Replacing an exponential by a rational function for a Yukawa well in three dimensions

(a) A particle in three dimensions has H = −∇² + V with V = −20e^(−r)/r (ħ²/2m = 1). E₀ is its lowest energy. Enclose E₀ using only rational arithmetic for the lower bound.
(b) E₀ is its lowest energy with angular momentum ℓ = 1. The rest is as in (a).

Bounds are rounded outwards (lower ones down, upper ones up). Gaps and percentages come from the rounded numbers as printed.

(a) The ground state has no node, so work among radial states. Here ∇²ψ = ψ″ + 2ψ′/r, with weight r².

For real W(r), integrating ‖ψ′ + Wψ‖² by parts gives H = A†A + U, with A = d/dr + W and U = V + div W − W², where div W = W′ + 2W/r (it is enough to treat ψ that vanish near r = 0). As A†A ≥ 0, E₀ ≥ inf U, and a number lies under U if the difference can be written with no negative term. Cutting the series of e^r makes the well deeper, so V may be replaced by a rational function under it.

With V ≥ −20/(r + r²) and W = (362r + 401)/(40(r + 1)),
  div W − W² = −(131044r³ + 261364r² + 101321r − 32080)/(1600r(r + 1)²)
  r(r + 1)²(U + 331/4) = 339r³/400 + 859r²/400 − 921r/1600 + 1/20 = (r − 1/6)²(339r/400 + 9/5) + 63r²/100 + r/1200 ≥ 0
so E₀ ≥ −331/4 = −82.75.

With V ≥ −20/(r + r² + r³/2) and W = 3(60r + 67)/(20(r + 1)),
  div W − W² = −3(10800r³ + 21720r² + 8527r − 2680)/(400r(r + 1)²)
  r(r + 1)²(r² + 2r + 2)(U + 819/10) = 9r⁵/10 + 27r⁴/10 + 8619r³/400 + 3559r²/200 − 781r/200 + 1/5 = (9/10)r³(r + 3/2)² + (r − 1/10)²(7809r/400 + 35399/2000) + 4(r − 3/40)² + 1587r/40000 + 101/200000 ≥ 0
so E₀ ≥ −819/10 = −81.9.

Upper bound. With the true V, ψ = e^(−ar) has ⟨H⟩ = a² − 20a(2a/(2a + 1))², least near a = 9.93. For a = 10, E₀ ≤ 100 − 200(20/21)² = −35900/441 < −81.4058.

So −81.9000 ≤ E₀ ≤ −81.4058, a gap of 0.50% of the kinetic energy (98.7). Numerically (uncertified) E₀ ≈ −81.41161. On the same scale the lower bounds −82.7500 and −81.9000 miss it by 1.4% and 0.49%, and the upper by 0.0059%.

(b) Writing ψ = rYf(r), with Y a spherical harmonic, makes f a radial function in 5 dimensions, with ∇²f = f″ + 4f′/r and weight r⁴.

For real W(r), integrating ‖f′ + Wf‖² by parts gives H = A†A + U, with A = d/dr + W and U = V + div W − W², where div W = W′ + 4W/r (it is enough to treat f that vanish near r = 0).

With V ≥ −20/(r + r²) and W = (13r + 21)/(4(r + 1)),
  div W − W² = −(169r³ + 338r² − 71r − 336)/(16r(r + 1)²)
  r(r + 1)²(U + 571/48) = 4r³/3 + 8r²/3 − 11r/3 + 1 = (r − 1/2)²(4r/3 + 4) ≥ 0
so E₀ ≥ −571/48 > −11.896.

With V ≥ −20/(r + r² + r³/2) and W = (19r + 32)/(6(r + 1)),
  div W − W² = −(361r³ + 760r² − 122r − 768)/(36r(r + 1)²)
  r(r + 1)²(r² + 2r + 2)(U + 121/12) = r⁵/18 − 5r⁴/6 + 421r³/36 + 115r²/18 − 187r/18 + 8/3 = r(r − 1/2)²[(1/18)(r − 7)² + 589/72] + (1259/72)(r − 3/8)² + 319/1536 ≥ 0
so E₀ ≥ −121/12 > −10.084.

Upper bound. With the true V, f = e^(−ar) has ⟨H⟩ = a² − 10a(2a/(2a + 1))⁴, least near a = 4.61. For a = 9/2, E₀ ≤ 81/4 − 45(9/10)⁴ = −18549/2000 < −9.274.

So −10.084 ≤ E₀ ≤ −9.274, a gap of 3.8% of the kinetic energy (21.2). Numerically (uncertified) E₀ ≈ −9.3069. On the same scale the lower bounds −11.896 and −10.084 miss it by 12% and 3.7%, and the upper by 0.16%.